Raising a lower bound one operator at a time: 5 electrons in 6 orbitals of BSi at 2.75 Å

BSi, with its nuclei 2.75 Å apart along z. We keep 5 electrons in 6 localized ROHF/cc-pVDZ orbitals of the quartet, and freeze the other 14. Filled in the mean field: 1 = s(B). Half filled: 2 = σ(B–Si), 3 = px(Si), 4 = py(Si). Empty: 5 = px(B), 6 = py(B).

Let a_p and b_p remove an up and a down electron from orbital p, and E_pq = a_p†a_q + b_p†b_q. Then H = Σ h_pq E_pq + ½ Σ (pq|rs) (E_pq E_rs − δ_qr E_ps) is defined by these rounded integrals, with h_pq = h_qp and (pq|rs) = (qp|rs) = (rs|pq). Any others are set to zero. That can drop small repulsion integrals. With that and the rounding, this H is only a model of the active space. Energies are in millihartree.
h11 = −1742, h22 = −1471, h33 = −1163, h44 = −1163, h55 = −1458, h66 = −1458, h12 = −57, h35 = −92, h46 = −92
(11|11) = 458, (11|22) = 394, (11|33) = 197, (11|44) = 197, (11|55) = 439, (11|66) = 439, (22|22) = 375, (22|33) = 220, (22|44) = 220, (22|55) = 367, (22|66) = 367, (33|33) = 334, (33|44) = 298, (33|55) = 200, (33|66) = 194, (44|44) = 334, (44|55) = 194, (44|66) = 200, (55|55) = 455, (55|66) = 409, (66|66) = 455
(12|12) = 83, (13|13) = 6, (14|14) = 6, (15|15) = 89, (16|16) = 89, (23|23) = 8, (24|24) = 8, (25|25) = 19, (26|26) = 19, (34|34) = 18, (35|35) = 24, (36|36) = 2, (45|45) = 2, (46|46) = 24, (56|56) = 23
(11|12) = −12, (11|35) = 54, (11|46) = 54, (22|12) = −9, (22|35) = 32, (22|46) = 32, (33|12) = 39, (33|35) = −36, (33|46) = −29, (44|12) = 39, (44|35) = −29, (44|46) = −36, (55|12) = −17, (55|35) = 56, (55|46) = 47, (66|12) = −17, (66|35) = 47, (66|46) = 56
(12|35) = −9, (12|46) = −9, (13|15) = 20, (13|23) = 3, (14|16) = 20, (14|24) = 3, (15|23) = 3, (15|25) = −9, (16|24) = 3, (16|26) = −9, (23|25) = 3, (24|26) = 3, (34|36) = −4, (34|45) = −4, (34|56) = 3, (35|46) = 19, (36|45) = 2, (36|56) = 4, (45|56) = 4

E₀ is the lowest energy of this finite-basis H for N↑ = 4 up and N↓ = 1 down electrons. Write u_p = a_p†a_p and d_p = b_p†b_p for the occupations. ⟨H⟩ is linear in the moments, the expectation values of normal-ordered products, which make up the reduced density matrices (RDMs). As H is real, we can take the state to be real, so that a product and its adjoint have the same moment. Minimizing ⟨H⟩ over all values of the moments that meet a chosen set of necessary conditions is a semidefinite program, and gives a lower bound (the variational 2-RDM method, or bootstrap).

The N-representability conditions that we impose are:
- Sum rules: ⟨(N↑ − 4)X⟩ = ⟨(N↓ − 1)X⟩ = 0, where X is 1, a_p†a_q or b_p†b_q.
- Box bounds: a product of occupations has a moment between 0 and 1, and any other moment is within ±0.5.
- ⟨A†A⟩ ≥ 0 for each single operator A that is a product of one or two creators or annihilators.
- The square O†O has ⟨O†O⟩ ≥ 0 for every real combination O of the operators in a chosen basis, so that their moment matrix ⟨A†B⟩ is positive semidefinite. It has a block for each way of changing N↑ and N↓: a†a (with b†b and 1), a†b, b†a, aa, ba, bb, a†a†, a†b†, b†b†, a, b, a† and b†. Complete blocks give the P (pair), Q (hole pair) and G (particle–hole) conditions.

This H is small enough to diagonalize, so we do that first. To make a trial state, we take the main kets of the exact lowest state, and optimize and round their amplitudes. This trial state, which we don't normalize, gives an upper bound. In its kets, pq creates the singlet pair a_p†b_q† + a_q†b_p†, pp creates a_p†b_p†, and a lone p creates a_p†.
ψ = 100|11 2 3 4⟩ − 15|55 2 3 4⟩ − 15|66 2 3 4⟩ − 4|33 2 4 5⟩ + 4|44 2 3 6⟩ − 3|11 2 5 6⟩ − 3|22 1 3 6⟩ + 3|22 1 4 5⟩ − 3|55 1 3 4⟩ − 3|66 1 3 4⟩ + |22 1 5 6⟩
Its energy is U ≈ −4667.801, and its correlation energy, counted from its first ket, is 30. The orbitals hold 1.90, 1.00, 1.00, 1.00, 0.05 and 0.05 electrons. By the gap we mean U minus the lower bound, and by a gain or loss a rise or fall of the lower bound. We also solve with complete blocks beforehand, and use that bound and E₀ to judge our progress and decide when to stop.

We start with the operators that come nearest to annihilating ψ, those whose ⟨A†A⟩ in ψ is under 0.7 times its average over all states with this number and spin:
Block a†a: all but the constant, u1, u2, u3, u4, a5†a1, a5†a2, a5†a3, a5†a4, a6†a1, a6†a2, a6†a3, a6†a4, d1, b2†b1, b3†b1, b4†b1, b5†b1 and b6†b1
Block a†b: all but a5†b1 and a6†b1
Block b†a: b1†a1, b1†a2, b1†a3, b1†a4, b1†a5, b1†a6, b2†a5, b2†a6, b3†a5, b3†a6, b4†a5, b4†a6, b5†a5, b5†a6, b6†a5, b6†a6
Block aa: all but a2a1, a3a1, a4a1, a3a2, a4a2 and a4a3
Block ba: all but b1a1, b1a2, b1a3 and b1a4
Block a†a†: all but a5†a6†
Block a†b†: all but a5†b2†, a5†b3†, a5†b4†, a5†b5†, a5†b6†, a6†b2†, a6†b3†, a6†b4†, a6†b5† and a6†b6†
Block b†b†: b1†b2†, b1†b3†, b1†b4†, b1†b5†, b1†b6†
Block a: a5, a6
Block b: all but b1
Block a†: all but a5† and a6†
Block b†: b1†
The bound is then −4952.2.

At each step we look for single operators or small groups that would rule out the current minimizer, and shortlist them, mainly by cheap estimates that use ψ. We try each candidate by solving again, and keep the one that raises the bound most per operator. Those that we show or work through are picked afterwards: the winner, and a sample that favours large gains and violations. Choices are made before rounding, and ties or very near ties are broken arbitrarily. Gains, losses and computed bounds follow from the rounded gaps, so a very small gain or loss shows as zero. Moments, matrix entries, weights and other diagnostics are each rounded from unrounded values, so they can disagree in the last digits, or show as zero when small. Numbers are computed in floating point unless they are called proved. Proved bounds are rounded outwards, and the windows between them come from the printed numbers, as do percentages. By the minimizer we mean the optimal moments, taken near their analytic centre if they aren't unique.

The dual solution is a certificate: it writes ⟨H⟩ as the bound plus nonnegative terms, such as weighted squares. A term's slack is its value in ψ, so the slacks add up to the gap and show where the bound, or ψ, falls short. In a tight certificate, an operator's square can therefore have a large weight only if the operator nearly annihilates ψ. A certificate's split into squares isn't unique, so squares that we quote in different places can come from different splits.

Step 1. The gap is 284.4. We try 30 candidates, and show 11.
Slack in each block or other part of the certificate, leaving out any that rounds to zero: box bounds 217, single operators 38, a†a 7, a†b 7, ba 12, a†a† 3.
Terms with most slack, taking at most one from each block: 178(0.5 + ⟨a1†b1†b5a5⟩) has 64; 178(0.5 + ⟨a1†b1†b6a6⟩) has 64; the square of a5†a6† with weight 37 has 35.
(a) The minimizer has ⟨a4†b1†b2a6⟩ = 0.5 (0.03 in ψ; coefficient −18 in ⟨H⟩, counting every term with this moment), ⟨a1†b1†b4a6⟩ = −0.5 (−0.04 in ψ; coefficient 40 in ⟨H⟩), ⟨d1⟩ = 0.40 (0.95 in ψ), ⟨d2⟩ = 0.02, ⟨d4⟩ = 0.28, ⟨u1d4⟩ = 0.28, ⟨u4d2⟩ = 0.02, ⟨u6d1⟩ = 0.20 and ⟨a1†b2†b4a4⟩ = 0. For O = a6†b1 − 0.8 a1†b4 + 0.8 a4†b2,
⟨O†O⟩ = [⟨d1⟩ − ⟨u6d1⟩] + 0.64[⟨d4⟩ − ⟨u1d4⟩] + 0.64[⟨d2⟩ − ⟨u4d2⟩] + 1.6⟨a1†b1†b4a6⟩ − 1.6⟨a4†b1†b2a6⟩ + 1.28⟨a1†b2†b4a4⟩ = 0.20 + 0.00 + 0.00 − 0.80 − 0.80 + 0.00 = −1.40, against 0.85 in ψ.
Adding a6†b1 would constrain ⟨a1†b1†b6a6⟩, ⟨a1†b1†b4a6⟩, ⟨a2†b1†b6a6⟩ and ⟨a4†b1†b2a6⟩, whose box-bound terms have slack 64 + 18 + 8 + 8 = 98. It gains 120.2.
(b) The minimizer has ⟨a1†b1†b5a5⟩ = −0.5 (−0.14 in ψ; coefficient 178 in ⟨H⟩), ⟨a1†b1†b6a6⟩ = −0.5 (−0.14 in ψ; coefficient 178 in ⟨H⟩), ⟨u1d1⟩ = 0.39 (0.95 in ψ), ⟨u5d5⟩ = 0.01, ⟨u6d6⟩ = 0.01 and ⟨a5†b5†b6a6⟩ = 0.00. For O = b1a1 + 0.9 b5a5 + 0.9 b6a6,
⟨O†O⟩ = ⟨u1d1⟩ + 0.81⟨u5d5⟩ + 0.81⟨u6d6⟩ + 1.8⟨a1†b1†b5a5⟩ + 1.8⟨a1†b1†b6a6⟩ + 1.62⟨a5†b5†b6a6⟩ = 0.39 + 0.01 + 0.01 − 0.90 − 0.90 + 0.00 = −1.39, against 0.51 in ψ.
Adding b1a1 would constrain ⟨a1†b1†b5a5⟩, ⟨a1†b1†b6a6⟩, ⟨a1†b1†b3a5⟩ and ⟨a1†b1†b4a6⟩, whose box-bound terms have slack 64 + 64 + 18 + 18 = 164. It gains 198.0.
Gains from other candidates: a5†a2 → 8.1; a6†a1 → 91.6; a6†a2 → 8.1; b3†b1 → 16.8; b6†b1 → 73.7; a5†b1 → 120.2; a5†b5† → 87.3; a5†b5† and a6†b6† → 178.6; a6†b4† → 19.1.
We keep b1a1, which takes a pair from s(B).

In tables, O combines the new operators, and perhaps some already in the basis, so that its square has a negative average at the minimizer.

Step 2. The gap is 86.4. We try 29 candidates, and show 10.
Terms with most slack: 34(0.5 + ⟨a3†a4†a6a5⟩) has 16; the square of b5a5 + b6a6 + 0.61 b1a1 + 0.41 b2a2 + … with weight 145 has 12; the square of a5†a6† with weight 9.1 has 9.
The off-diagonal moments that lower the minimizer's energy most, relative to ψ, are ⟨a3†a4†a6a5⟩ = −0.5 (−0.03 in ψ; coefficient 34 in ⟨H⟩), ⟨d1a3†a5⟩ = −0.13 (0.00 in ψ; coefficient 108 in ⟨H⟩) and ⟨d1a4†a6⟩ = −0.13 (0.00 in ψ; coefficient 108 in ⟨H⟩).
The minimizer has ⟨a3†b1†b2a5⟩ = 0.5 (0.03 in ψ; coefficient −18 in ⟨H⟩), ⟨u3⟩ = 0.58 (1.00 in ψ), ⟨d2⟩ = 0.01, ⟨u3u5⟩ = 0.22 and ⟨d1d2⟩ = 0. For O = b1†b2 − 0.7 a5†a3,
⟨O†O⟩ = [⟨d2⟩ − ⟨d1d2⟩] + 0.49[⟨u3⟩ − ⟨u3u5⟩] − 1.4⟨a3†b1†b2a5⟩ = 0.01 + 0.18 − 0.70 = −0.51, against 0.44 in ψ.
Adding a5†a3 would constrain ⟨a3†a4†a6a5⟩ and ⟨a3†b1†b2a5⟩, whose box-bound terms have slack 16 + 8 = 24. It gains 18.6.
Other candidates:
add | O | ⟨O†O⟩ | in ψ | gain
a6†a2 | b1†b6 − 0.8 a6†a2 | −0.60 | 0.60 | 7.4
a5†b1 | a3†b2 + 0.8 a5†b1 | −0.63 | 0.56 | 23.6
a6†b1 | a4†b2 + 0.8 a6†b1 | −0.63 | 0.56 | 23.6
b2†a4, b6†a2 | b1†a6 + 0.7 b2†a4 + 0.7 b6†a2 | −0.38 | 0.91 | 7.5
b6†a2 | b1†a6 − 0.8 b1†a4 + 0.8 b6†a2 | −0.15 | 0.64 | 1.5
b1a2 | b1a2 − b5a5 | −0.88 | 0.92 | 18.0
a5†a6† | a3†a4† + a5†a6† | −1.0 | 0.89 | 15.6
a5†b2† | a5†b2† − 0.9 a3†b1† | −0.20 | 0.92 | 4.0
a5†b5† | a2†b1† − 0.7 a5†b5† | −0.46 | 0.44 | 11.5
We keep a5†b1, which moves an electron from s(B) to px(B) and flips its spin. To see why a1†b5 and a5†b1 go together, note that a1†b5|55 2 3 4⟩ = −a5†b1|11 2 3 4⟩. These kets have amplitudes −15 and 100 in ψ, so they cancel in a1†b5 − 0.15 a5†b1. Its square averages to 0 in ψ, against 0.021 for a1†b5 alone. The new certificate has a5†b1 in the square of a1†b5 + 0.25 a1†b3 − 0.22 a5†b1 − 0.16 a2†b5 + …, with weight 255, and its cross terms with a5†b1 supply 114 of the coefficient 178 of ⟨a1†b1†b5a5⟩ in ⟨H⟩.

Step 3. The gap is 62.8. We try 29 candidates, and show 9.
Terms with most slack: 34(0.5 + ⟨a3†a4†a6a5⟩) has 16; the square of a5†a6† with weight 12 has 11.
(a) The minimizer has ⟨d1b4†b6⟩ = 0.013 (0.000 in ψ; coefficient 68 in ⟨H⟩), ⟨d1d4⟩ = 0 and ⟨d1d6⟩ = 0. For O = b4b1 − b6b1,
⟨O†O⟩ = ⟨d1d4⟩ + ⟨d1d6⟩ − 2⟨d1b4†b6⟩ = 0.000 + 0.000 − 0.026 = −0.026, against 0 in ψ.
Adding b4b1 and b6b1 gains 0.2.
(b) The minimizer has ⟨a4†b1†b2a6⟩ = 0.5 (0.03 in ψ; coefficient −18 in ⟨H⟩), ⟨d1⟩ = 0.42 (0.95 in ψ), ⟨d2⟩ = 0.01, ⟨u4d2⟩ = 0.01 and ⟨u6d1⟩ = 0.21. For O = a4†b2 + 0.8 a6†b1,
⟨O†O⟩ = [⟨d2⟩ − ⟨u4d2⟩] + 0.64[⟨d1⟩ − ⟨u6d1⟩] − 1.6⟨a4†b1†b2a6⟩ = 0.00 + 0.13 − 0.80 = −0.67, against 0.56 in ψ.
Adding a6†b1 would constrain ⟨a2†b1†b6a6⟩ and ⟨a4†b1†b2a6⟩, whose box-bound terms have slack 8 + 8 = 16. It gains 24.2.
(c) The minimizer has ⟨a3†a4†a6a5⟩ = −0.5 (−0.03 in ψ; coefficient 34 in ⟨H⟩), ⟨u3u4⟩ = 0.13 (1.00 in ψ), ⟨u6⟩ = 0.71 (0.03 in ψ), ⟨u3⟩ = 0.55, ⟨u4⟩ = 0.54, ⟨u5⟩ = 0.63 and ⟨u5u6⟩ = 0.34. For O = a3†a4† + a5†a6†,
⟨O†O⟩ = [1 − ⟨u3⟩ − ⟨u4⟩ + ⟨u3u4⟩] + [1 − ⟨u5⟩ − ⟨u6⟩ + ⟨u5u6⟩] + 2⟨a3†a4†a6a5⟩ = 0.04 + 0.00 − 1.00 = −0.96, against 0.89 in ψ.
Adding a5†a6† would constrain ⟨a3†a4†a6a5⟩, whose box-bound term has slack 16. It gains 16.0.
Gains from other candidates: u1 → 3.3; u3 → 7.0; u4 → 8.5; a6†a3 → 11.2; a6†a4 → 20.5; b6†b1 → 5.8.
We keep a6†b1, which moves an electron from s(B) to py(B) and flips its spin. Note that a1†b6|66 2 3 4⟩ = −a6†b1|11 2 3 4⟩. These kets have amplitudes −15 and 100 in ψ, so they cancel in a1†b6 − 0.15 a6†b1. Its square averages to 0 in ψ, against 0.021 for a1†b6 alone. The new certificate has a6†b1 in the square of a1†b6 + 0.25 a1†b4 − 0.23 a6†b1 − 0.16 a2†b6 + …, with weight 242, and its cross terms with a6†b1 supply 112 of the coefficient 178 of ⟨a1†b1†b6a6⟩ in ⟨H⟩.

Step 4. The gap is 38.6. We try 30 candidates, and show 9.
Slack by part: box bounds 16.0, single operators 12.7, a†a 3.7, a†b 2.4, ba 1.3, a†a† 2.5.
Off the diagonal, the energy is lowered most by ⟨a3†a5⟩ = 0.17 (0.00 in ψ; coefficient −184 in ⟨H⟩), ⟨a4†a6⟩ = 0.17 (0.00 in ψ; coefficient −184 in ⟨H⟩), ⟨a3†a4†a6a5⟩ = −0.5 (−0.03 in ψ; coefficient 34 in ⟨H⟩) and ⟨u3a4†a6⟩ = 0.29 (0.00 in ψ; coefficient −50 in ⟨H⟩).
The minimizer has ⟨a3†a4†a6a5⟩ = −0.5 (−0.03 in ψ; coefficient 34 in ⟨H⟩), ⟨u4⟩ = 0.53 (1.00 in ψ), ⟨u3a4†a6⟩ = 0.29 (0.00 in ψ; coefficient −50 in ⟨H⟩), ⟨u3⟩ = 0.53, ⟨u5⟩ = 0.68, ⟨u3u5⟩ = 0.21, ⟨u4u6⟩ = 0.21 and ⟨a3†a5⟩ = 0.17. For O = a6†a4 + 0.8 a3†a5 − 0.5 u3,
⟨O†O⟩ = [⟨u4⟩ − ⟨u4u6⟩] + 0.64[⟨u5⟩ − ⟨u3u5⟩] + 0.25⟨u3⟩ + 1.6⟨a3†a4†a6a5⟩ − ⟨u3a4†a6⟩ − 0.8⟨a3†a5⟩ = 0.32 + 0.30 + 0.13 − 0.80 − 0.29 − 0.14 = −0.48, against 1.2 in ψ.
Adding u3 and a6†a4 would constrain ⟨a3†a4†a6a5⟩, whose box-bound term has slack 16.0. They gain 23.8, and separately they gain 12.0 and 16.9.
Other candidates:
add | O | ⟨O†O⟩ | in ψ | gain
1 | u5 + 0.9 u6 − 0.8 d3 − 0.8 d4 + 0.7 a4†a6 − 1 | −0.19 | 1.0 | 8.8
u4, a5†a3 | a5†a3 + 0.8 a4†a6 − 0.5 u4 | −0.47 | 1.2 | 23.8
a5†a3 | a4†a6 + a5†a3 − 0.4 a3†a5 | −0.36 | 0.92 | 16.9
a5†a4 | a5†a4 − 0.9 a3†a6 | −0.69 | 0.92 | 11.7
a6†a4 | a3†a5 + a6†a4 − 0.4 a4†a6 | −0.36 | 0.92 | 16.9
a4a3 | a4a3 + 0.8 a6a5 | −0.46 | 1.0 | 11.6
b3b1, b5b1 | b3b1 − b5b1 | −0.021 | 0 | 0.3
a5†a6† | a3†a4† + a5†a6† | −0.95 | 0.89 | 16.2
We keep a5†a3, which moves an electron from px(Si) to px(B). The new certificate has a5†a3 in the square of d3 + d4 − 0.48 u5 − 0.38 a4†a6 − 0.29 a5†a3 + …, with weight 156, and its cross terms with a5†a3 supply all of the coefficient 34 of ⟨a3†a4†a6a5⟩ in ⟨H⟩.

If a square averages to −v at the minimizer, forcing it up to zero should raise the bound by about kv²/2, where k is its stiffness. A new operator often gains more than that, since it allows other squares too. One extra solve gives the stiffness of every square: 1/k = gᵀ(∇²Φ)⁻¹g, where g is the gradient of that average with respect to the independent moments, and Φ = −μ Σ log det is the interior-point solver's barrier, summed over the blocks and scalar inequalities, at the central path's point with μ = gap/200. These estimates can be a poor guide, so we leave them out at steps where box bounds account for much of the gap, and out of a step's table, or its set of worked examples, if that has an estimate far above the gap.

Step 5. The gap is 21.69. We try 29 candidates, and show 8.
(a) The minimizer has ⟨a3†a4†a6a5⟩ = −0.323 (−0.03 in ψ; coefficient 34 in ⟨H⟩), ⟨u4⟩ = 0.598 (1.00 in ψ), ⟨u4u6⟩ = 0.286 (0.02 in ψ), ⟨u5⟩ = 0.505, ⟨d4⟩ = 0.32, ⟨u3u5⟩ = 0.132, ⟨d4a3†a5⟩ = 0.109 and ⟨d4a4†a6⟩ = 0.054. For O = a6†a4 + 0.9 a3†a5 − 0.5 d4,
⟨O†O⟩ = [⟨u4⟩ − ⟨u4u6⟩] + 0.81[⟨u5⟩ − ⟨u3u5⟩] + 0.25⟨d4⟩ + 1.8⟨a3†a4†a6a5⟩ − ⟨d4a4†a6⟩ − 0.9⟨d4a3†a5⟩ = 0.312 + 0.302 + 0.080 − 0.581 − 0.054 − 0.098 = −0.039, against 0.92 in ψ.
Adding a6†a4 would give the enlarged matrix the lowest eigenvalue −0.10, whose eigenvector's square has stiffness 79, which suggests a gain of 0.40. It gains 3.11.
(b) The minimizer has ⟨u4u5⟩ = 0.41 (0.02 in ψ), ⟨u5d4⟩ = 0.28 (0.00 in ψ), ⟨u4a3†a5⟩ = 0.27 (0.00 in ψ; coefficient −50 in ⟨H⟩) and ⟨u4d4⟩ = 0.01. For O = u5 − 0.9 u4 − 0.9 d4 + 0.7 a3†a5,
⟨O†O⟩ = ⟨u5⟩ + 0.81⟨u4⟩ + 0.81⟨d4⟩ + 0.49[⟨u5⟩ − ⟨u3u5⟩] − 1.8⟨u4u5⟩ − 1.8⟨u5d4⟩ + 1.62⟨u4d4⟩ − 1.26⟨u4a3†a5⟩ − 1.26⟨d4a3†a5⟩ = 1.43 (diagonal) − 1.70 (cross terms) = −0.27, against 0.79 in ψ.
Adding u4 would give eigenvalue −0.17 and stiffness 530, so we expect 7.7. It gains 6.94.
Gains from other candidates: u3, u4 and d1 → 17.53; a6†a1 → 0.36; d1 → 3.95; a4a3 → 0.99; b1a2 → 0.27; a5†a6† → 3.04.
We keep u4, which counts the up electrons in py(Si).

Step 6. The gap is 14.75. We try 27 candidates, and show 9.
Terms with most slack: the square of d4 + d3 − 0.53 a4†a6 − 0.48 u6 + … with weight 128 has 8.8.
Off the diagonal, the energy is lowered most by ⟨a3†a4†a6a5⟩ = −0.31 (−0.03 in ψ; coefficient 34 in ⟨H⟩), ⟨a3†a5⟩ = 0.05 (0.00 in ψ; coefficient −184 in ⟨H⟩) and ⟨d1a4†a6⟩ = −0.06 (0.00 in ψ; coefficient 108 in ⟨H⟩).
add | lowest eigenvector of the enlarged matrix | eigenvalue −v | eigenvector's square in ψ | k | kv²/2 | gain
u1 | 0.4 u4 + 0.4 d3 − 0.4 u1 + 0.4 d4 + … | −0.033 | 0.012 | 4400 | 2.4 | 5.86
a5†a4 | 0.9 a3†a6 − 0.4 a5†a4 + 0.1 b3†b6 − 0.09 a5†a6 + … | −0.065 | 0.12 | 120 | 0.25 | 0.61
a6†a3 | 0.9 a4†a5 − 0.4 a6†a3 + 0.2 a6†a5 + 0.2 a4†a3 + … | −0.057 | 0.13 | 100 | 0.16 | 0.51
a4a3 | 0.9 a6a5 + 0.4 a4a3 + 0.3 a5a4 + 0.06 a6a3 | −0.023 | 0.14 | 120 | 0.03 | 0.12
b1a2 | 0.6 b5a5 + 0.6 b6a6 + 0.4 b2a2 − 0.1 b1a2 + … | −0.0074 | 0.0051 | 11000 | 0.30 | 0.86
b3b1, b5b1 | 0.7 b3b1 − 0.7 b5b1 | −0.019 | 0 | 1200 | 0.22 | 0.49
b4b3, b6b3, b6b5 | 0.7 b6b5 + 0.5 b6b3 + 0.5 b4b3 | −0.021 | 0 | 530 | 0.12 | 0.42
b6b3, b6b5 | 0.7 b6b3 + 0.7 b6b5 | −0.016 | 0 | 1600 | 0.20 | 0.35
a5†a6† | 0.9 a3†a4† + 0.4 a5†a6† + 0.2 a4†a5† + … | −0.12 | 0.11 | 220 | 1.6 | 5.23
We keep u1, which counts the up electrons in s(B). Note that u1|11 2 3 4⟩ = u4|11 2 3 4⟩. So this ket of ψ is annihilated by u1 − u4. Its square averages to 0.048 in ψ, against 1.0 for u1 alone. The new certificate has u1 in the square of d3 + 0.99 d4 − 0.44 a4†a6 + 0.43 u4 − 0.41 u1 + …, with weight 172.

Step 7. The gap is 8.89. We try 25 candidates, and show 11.
Slack by part: a†a 6.6, a†b 1.0, ba 0.9, a†a† 0.4.
Terms with most slack: the square of d3 + 0.99 d4 − 0.53 a4†a6 + 0.42 u4 + … with weight 146 has 5.7.
(a) The minimizer has ⟨a3†a4†a6a5⟩ = −0.288 (−0.03 in ψ; coefficient 34 in ⟨H⟩), ⟨u3u4⟩ = 0.755, ⟨u3u6⟩ = 0.16, ⟨u5u6⟩ = 0.107, ⟨u3a4†a6⟩ = −0.038 and ⟨u6a3†a5⟩ = −0.021. For O = a6a5 + 0.4 a4a3 + 0.2 a6a3,
⟨O†O⟩ = ⟨u5u6⟩ + 0.16⟨u3u4⟩ + 0.04⟨u3u6⟩ + 0.8⟨a3†a4†a6a5⟩ + 0.4⟨u6a3†a5⟩ + 0.16⟨u3a4†a6⟩ = 0.1070 + 0.1208 + 0.0064 − 0.2304 − 0.0084 − 0.0061 = −0.0107, against 0.14 in ψ.
Adding a4a3 would give eigenvalue −0.014 and stiffness 110, so we expect 0.01. It gains 0.05.
(b) The minimizer has ⟨u3⟩ = 0.88, ⟨u4⟩ = 0.87, ⟨u5⟩ = 0.18 and ⟨u6⟩ = 0.21. For O = a3†a4† + 0.4 a5†a6†,
⟨O†O⟩ = [1 − ⟨u3⟩ − ⟨u4⟩ + ⟨u3u4⟩] + 0.16[1 − ⟨u5⟩ − ⟨u6⟩ + ⟨u5u6⟩] + 0.8⟨a3†a4†a6a5⟩ = 0.005 + 0.115 − 0.230 = −0.110, against 0.13 in ψ.
Adding a5†a6† would give eigenvalue −0.10 and stiffness 250, so we expect 1.3. It gains 4.62.
(c) The minimizer has ⟨u4⟩ = 0.870 (1.00 in ψ), ⟨u2d3⟩ = 0.072 (0.00 in ψ), ⟨u2⟩ = 0.902 (1.00 in ψ), ⟨d3⟩ = 0.072, ⟨u2u4⟩ = 0.8614 and ⟨u4d3⟩ = 0.004. For O = u2 − u4 − 0.9 d3,
⟨O†O⟩ = ⟨u2⟩ + ⟨u4⟩ + 0.81⟨d3⟩ − 2⟨u2u4⟩ − 1.8⟨u2d3⟩ + 1.8⟨u4d3⟩ = 0.9020 + 0.8700 + 0.0583 − 1.7228 − 0.1296 + 0.0072 = −0.0149, against 0.0047 in ψ.
Adding u2 would give eigenvalue −0.040 and stiffness 1800, so we expect 1.4. It gains 3.08.
Gains from other candidates: the constant → 0.75; u3 → 3.04; a5†a1 → 0.18; a5†a4 → 0.59; a6†a3 → 0.26; b2†b1 → 0.11; b1a2 → 0.84; b3b1 and b5b1 → 0.20.
We keep a5†a6†, which puts a pair into px(B) and py(B). Note that a3†a4†|11 2 5 6⟩ = a5†a6†|11 2 3 4⟩. These kets have amplitudes −3 and 100 in ψ, so they cancel in a3†a4† + 0.03 a5†a6†. Its square averages to 0.000095 in ψ, against 0.00095 for a3†a4† alone. The new certificate has a5†a6† in the square of a3†a4† − 0.21 a3†a6† + 0.15 a4†a5† + 0.06 a5†a6†, with weight 210, and its cross terms with a5†a6† supply 24 of the coefficient 34 of ⟨a3†a4†a6a5⟩ in ⟨H⟩.

Step 8. The gap is 4.27. We try 25 candidates, and show 10.
Terms with most slack: the square of d4 + 0.99 d3 + 0.39 d2 + 0.38 u4 + … with weight 199 has 1.6; the square of b6a6 + 0.85 b5a5 + 0.69 b2a2 + 0.31 b1a1 + … with weight 98 has 0.5; the square of a4†b2 − 0.61 a4†b1 − 0.61 a1†b6 + 0.25 a2†b6 + … with weight 47 has 0.40.
add | eigenvector | −v | in ψ | k | kv²/2 | gain
u2 | 0.5 u2 − 0.5 d3 − 0.5 u4 − 0.4 d4 + … | −0.051 | 0.0033 | 1600 | 2.1 | 2.40
u2, u3, d1 | 0.4 d1 − 0.4 u4 + 0.4 u2 − 0.4 u3 + … | −0.10 | 0.004 | 530 | 2.7 | 2.57
u3 | 0.5 d3 + 0.4 d4 − 0.4 u1 + 0.4 u3 + … | −0.028 | 0.0076 | 2900 | 1.1 | 2.17
u3, d1 | 0.6 d1 − 0.5 u3 + 0.3 u6 − 0.3 d3 + … | −0.060 | 0.014 | 1100 | 2.0 | 2.57
a5†a1 | 0.7 b1†b5 + 0.3 b1†b3 + 0.3 b3†b2 + 0.1 a5†a1 + … | −0.0084 | 0.0049 | 5900 | 0.21 | 0.17
a6†a1 | 0.7 b1†b6 + 0.4 a2†a4 + 0.3 b4†b2 + 0.1 a6†a1 + … | −0.0062 | 0.0010 | 5400 | 0.10 | 0.09
b1a2 | 0.7 b6a6 + 0.6 b5a5 + 0.3 b2a2 − 0.1 b1a2 + … | −0.0084 | 0.0053 | 11000 | 0.39 | 0.83
b3b1, b5b1 | 0.7 b3b1 − 0.7 b5b1 | −0.010 | 0 | 2200 | 0.11 | 0.15
b3b1, b5b1, b5b2 | 0.7 b3b1 − 0.5 b5b2 − 0.5 b5b1 | −0.016 | 0 | 760 | 0.10 | 0.22
b4b3, b5b4 | 0.7 b4b3 − 0.7 b5b4 | −0.0085 | 0 | 4400 | 0.16 | 0.25
We keep u2, which counts the up electrons in σ(B–Si). Note that u4|11 2 3 4⟩ = u2|11 2 3 4⟩. So this ket of ψ is annihilated by u4 − u2. Its square averages to 0.004 in ψ, against 1.0 for u4 alone.

Step 9. The gap is 1.865. We try 23 candidates, and show 9.
Terms with most slack: the square of d4 + 0.96 d3 + 0.4 d2 + 0.39 u4 + … with weight 202 has 0.45; the square of a3†a4† − 0.2 a3†a6† + 0.19 a4†a5† + 0.08 a5†a6† with weight 192 has 0.38; the square of b6a6 + 0.97 b5a5 + 0.66 b2a2 − 0.65 b2a1 + … with weight 73 has 0.32.
(a) The minimizer has ⟨d1b4†b6⟩ = 0.0031 (0.0000 in ψ; coefficient 68 in ⟨H⟩), ⟨d1d4⟩ = 0 and ⟨d1d6⟩ = 0. For O = b4b1 − b6b1,
⟨O†O⟩ = ⟨d1d4⟩ + ⟨d1d6⟩ − 2⟨d1b4†b6⟩ = 0.0000 + 0.0000 − 0.0062 = −0.0062, against 0 in ψ.
Adding b4b1 and b6b1 would give eigenvalue −0.0031 and stiffness 5000, so we expect 0.024. They gain 0.056.
(b) The minimizer has ⟨b1†b2†b5b3⟩ = 0.004 (0.000 in ψ; coefficient −6 in ⟨H⟩) and ⟨d1b3†b5⟩ = 0.0034 (0.0000 in ψ; coefficient 68 in ⟨H⟩). For A = b1†b5, B = b3†b2, C = b1†b3 and D = a5†a1,
⟨A†A⟩ = ⟨d5⟩ − ⟨d1d5⟩ = 0.0235
⟨A†B⟩ = −⟨b1†b2†b5b3⟩ = −0.0041, ⟨B†B⟩ = ⟨d2⟩ − ⟨d2d3⟩ = 0.0051
⟨A†C⟩ = ⟨b3†b5⟩ − ⟨d1b3†b5⟩ = 0.0018, ⟨B†C⟩ = 0, ⟨C†C⟩ = ⟨d3⟩ − ⟨d1d3⟩ = 0.0099
⟨A†D⟩ = ⟨a1†b1†b5a5⟩ = −0.1378, ⟨B†D⟩ = ⟨a1†b3†b2a5⟩ = −0.0002, ⟨C†D⟩ = ⟨a1†b1†b3a5⟩ = −0.039, ⟨D†D⟩ = ⟨u1⟩ − ⟨u1u5⟩ = 0.930
So O = A + 0.7B + 0.4C + 0.17D has ⟨O†O⟩ = −0.0020, against 0.0018 in ψ.
Adding a5†a1 would give eigenvalue −0.0043 and stiffness 4200, so we expect 0.039. It gains 0.050.
Gains from other candidates: u3 → 0.167; a6†a3 → 0.001; a6†a4 → 0.343; b2†b1 → 0.149; b6†b1 → 0.001; b1a2 → 0.500; b4b1, b6b1 and b4b2 → 0.083.
We keep b1a2, which takes a pair from s(B) and σ(B–Si).

Step 10. The gap is 1.365. We try 21 candidates, and show 9.
Slack by part: a†a 0.58, a†b 0.25, ba 0.17, a†a† 0.37.
(a) The minimizer has ⟨b1†b2†b6b4⟩ = 0.0034 (0.0000 in ψ; coefficient −6 in ⟨H⟩). For A = b1†b6, B = b4†b2 and C = a6†a1,
⟨A†A⟩ = ⟨d6⟩ − ⟨d1d6⟩ = 0.0225
⟨A†B⟩ = −⟨b1†b2†b6b4⟩ = −0.0034, ⟨B†B⟩ = ⟨d2⟩ − ⟨d2d4⟩ = 0.0046
⟨A†C⟩ = ⟨a1†b1†b6a6⟩ = −0.1407, ⟨B†C⟩ = ⟨a1†b4†b2a6⟩ = 0.0000, ⟨C†C⟩ = ⟨u1⟩ − ⟨u1u6⟩ = 0.938
So O = A + 0.6B + 0.15C has ⟨O†O⟩ = −0.0010, against 0.0015 in ψ.
Adding a6†a1 would give eigenvalue −0.0038 and stiffness 5200, so we expect 0.038. It gains 0.044.
(b) The minimizer has ⟨a4†b1†b2a6⟩ = 0.051 (0.028 in ψ; coefficient −18 in ⟨H⟩) and ⟨a3†a4†a6a5⟩ = −0.08 (−0.03 in ψ; coefficient 34 in ⟨H⟩). For A = b1†b2, B = a3†a5, C = a6†a4 and D = a5†a3,
⟨A†A⟩ = ⟨d2⟩ − ⟨d1d2⟩ = 0.00462
⟨A†B⟩ = ⟨a3†b2†b1a5⟩ = −0.00047, ⟨B†B⟩ = ⟨u5⟩ − ⟨u3u5⟩ = 0.0146
⟨A†C⟩ = ⟨a4†b1†b2a6⟩ = 0.0510, ⟨B†C⟩ = ⟨a3†a4†a6a5⟩ = −0.076, ⟨C†C⟩ = ⟨u4⟩ − ⟨u4u6⟩ = 0.96
⟨A†D⟩ = ⟨a3†b1†b2a5⟩ = 0.0367, ⟨B†D⟩ = 0, ⟨C†D⟩ = −⟨a3†a6†a5a4⟩ = 0.01, ⟨D†D⟩ = ⟨u3⟩ − ⟨u3u5⟩ = 0.96
So O = A − 0.4B − 0.08C − 0.04D has ⟨O†O⟩ = −0.00088, against 0.0019 in ψ.
Adding a6†a4 would give eigenvalue −0.0038 and stiffness 10000, so we expect 0.072. It gains 0.343.
Gains from other candidates: a5†a1 → 0.040; a5†a4 → 0.008; b2†b1 → 0.206; b1a4 → 0.002; b2b1 and b5b3 → 0.024; b4b1 and b6b1 → 0.051; b6b1 and b4b2 → 0.016.
We keep a6†a4, which moves an electron from py(Si) to py(B).

Step 11. The gap is 1.022. We try 20 candidates, and show 8.
Slack by part: a†a 0.65, a†b 0.07, ba 0.10, a†a† 0.20.
Terms with most slack: the square of d4 + 0.97 d3 + 0.49 b1†b2 + 0.4 u4 + … with weight 195 has 0.49; the square of a3†a4† − 0.22 a3†a6† + 0.1 a4†a5† + 0.06 a5†a6† with weight 190 has 0.19.
add | eigenvector | −v | in ψ | k | kv²/2 | gain
1 | 0.4 u1 − 0.3 d3 − 0.3 d4 − 0.5 + … | −0.00065 | 0.00051 | 93000 | 0.020 | 0.171
u3 | 0.4 d3 + 0.4 d4 − 0.4 d5 + 0.4 u3 + … | −0.0016 | 0.00082 | 13000 | 0.017 | 0.171
a5†a1 | 0.7 b1†b5 + 0.5 b3†b2 + 0.4 b1†b3 + 0.1 a5†a1 + … | −0.0037 | 0.0011 | 4900 | 0.034 | 0.030
a6†a1 | 0.7 b1†b6 + 0.5 b1†b4 + 0.4 b4†b2 + 0.1 a6†a1 + … | −0.0035 | 0.0010 | 5000 | 0.031 | 0.031
d1 | 0.5 u1 − 0.4 d3 − 0.4 d1 − 0.4 d4 + … | −0.00044 | 0.00072 | 67000 | 0.006 | 0.171
b1a3 | 0.8 b2a3 + 0.5 b3a2 − 0.3 b5a1 + 0.012 b1a3 + … | −0.000069 | 0.00089 | 8600 | <0.001 | 0.001
b2b1, b5b3, b6b4 | 0.7 b2b1 − 0.5 b5b3 − 0.5 b6b4 | −0.0068 | 0 | 1700 | 0.039 | 0.061
b3b1, b5b1 | 0.7 b3b1 − 0.7 b5b1 | −0.0029 | 0 | 4800 | 0.020 | 0.051
We keep the constant.

Step 12. The gap is 0.851. We try 18 candidates, and show 7.
add | eigenvector | −v | in ψ | k | kv²/2 | gain
a5†a1 | 0.7 b1†b5 + 0.4 b3†b2 + 0.4 b1†b3 + 0.1 a5†a1 + … | −0.0024 | 0.0011 | 6000 | 0.017 | 0.015
a5†a4 | 0.6 b5†b6 − 0.5 a6†a5 − 0.4 a4†a3 − 0.021 a5†a4 + … | −0.000086 | 0.00017 | 23000 | <0.001 | 0.001
a6†a1 | 0.7 b1†b6 + 0.4 b4†b2 + 0.4 b1†b4 + 0.1 a6†a1 + … | −0.0024 | 0.0011 | 6000 | 0.017 | 0.015
b2†b1 | 0.6 b1†b2 − 0.3 a3†a5 − 0.3 a4†a6 + 0.03 b2†b1 + … | −0.00050 | 0.0011 | 84000 | 0.011 | 0.137
b2b1, b5b3, b6b4 | 0.7 b2b1 − 0.5 b5b3 − 0.5 b6b4 | −0.0053 | 0 | 4000 | 0.056 | 0.050
b2b1, b6b4 | 0.7 b2b1 − 0.7 b6b4 | −0.0032 | 0 | 5700 | 0.029 | 0.018
b4b1, b6b1 | 0.7 b4b1 − 0.7 b6b1 | −0.0017 | 0 | 11000 | 0.016 | 0.029
We keep b2†b1, which moves an electron from s(B) to σ(B–Si).

With 12 operators added, the bound is −4668.515 and the gap is 0.714. We stop here, because little is left to gain in this way.

To judge what completing one block would gain, we can add up kv²/2 over the negative eigenvectors that it would have at the last minimizer:
block | lowest eigenvalue | Σ kv²/2 | gain
a†a | −0.0025 | 0.044 | 0.102
b†a | 0.0082 | 0 | 0.000
aa | 0.0023 | 0 | 0.000
ba | −0.0000026 | <0.001 | 0.000
bb | −0.0044 | 0.12 | 0.220
a†b† | 0.0003 | 0 | 0.000
b†b† | 0.034 | 0 | 0.000
Completing every block, which gives all of P, Q and G, would leave a gap of 0.493. Adding the T1 and T2 conditions as well, ⟨O†O + OO†⟩ ≥ 0 for every cubic O, would leave 0.038.

To see which of the first 11 choices still matter, we take each out of the final basis in turn:
operators | gain when added | loss if removed now
b1a1 | 198.0 | 5.91
a5†b1 | 23.6 | 9.39
a6†b1 | 24.2 | 9.39
a5†a3 | 16.9 | 0.319
u4 | 6.94 | 0.000
u1 | 5.86 | 3.02
a5†a6† | 4.62 | 1.048
u2 | 2.40 | 1.248
b1a2 | 0.500 | 0.443
a6†a4 | 0.343 | 0.319
1 | 0.171 | 0.154

A cheaper search takes the candidate with the highest score per operator at each step, without trying the others. Let −v be the lowest eigenvalue that the candidate's block would have at the minimizer, and s the average in ψ of that eigenvector's square. From the same start, each score picks up to 12 operators, and stops sooner if it finds no candidate that fits. These are its picks, and the gap after each:
By the violation v: a5†b1 → 164.2; a6†b1 → 44.9; a5†a6† → 29.78; u3 → 19.48; b1a1 → 11.04; u2 → 6.01; u1 → 2.164; a6†a1 → 2.099; a5†a1 → 2.014; b1a2 → 1.510; a5†a3 → 1.314; a6†a4 → 0.957.
By the relative violation v/(v + s): b1a1 → 86.4; a5†b1 → 62.8; a5†a1 → 62.5; a6†b1 → 38.3; a6†a1 → 38.1; b2b1 and b5b3 → 38.1; b6b4 → 38.1; b3b1 and b5b2 → 38.1; b5b1 → 38.0; b3b2 → 37.9.
By their product v²/(v + s): a5†b1 → 164.2; a6†b1 → 44.9; a5†a6† → 29.78; u2, u3, u4 and d1 → 8.25; b1a1 → 1.960; b1a2 → 1.478; a5†a1 → 1.443; a6†a1 → 1.382; a5†a3 → 1.175.
The search above left 0.714 after 12 operators.

The sum-of-squares certificate for the conditions that we chose, rounded to rational numbers and verified in exact arithmetic, proves E₀ ≥ −4668.515. These are some of its main squares:
weight | operator | slack
308 | a1†b6 − 0.15 a6†b1 − 0.06 a4†b1 − 0.03 a6†b2 + … | 0.003
308 | a1†b5 − 0.15 a5†b1 − 0.06 a3†b1 − 0.03 a5†b2 + … | 0.003
203 | d3 + d4 − 0.59 u5 + 0.79 + … | 0.30
180 | b5a5 + 0.53 b6a6 + 0.24 b1a1 + 0.14 b3a5 + … | 0.01
130 | b6a6 + 0.15 b1a1 + 0.14 b4a6 + 0.08 b2a2 + … | 0.003
31 | u1 + 0.83 d5 + 0.83 d6 − 1.2 + … | 0.04
Since b4a6 takes an electron from the nearly empty py(B), it nearly annihilates ψ, and its square averages to only 0.0015 there.

With the trial state, we have proved −4668.515 ≤ E₀ ≤ −4667.800, a window of 0.715, or 2.4% of ψ's correlation energy. Our earlier diagonalization gave E₀ ≈ −4667.838, so the lower bound is off by 0.677 and the upper by 0.038.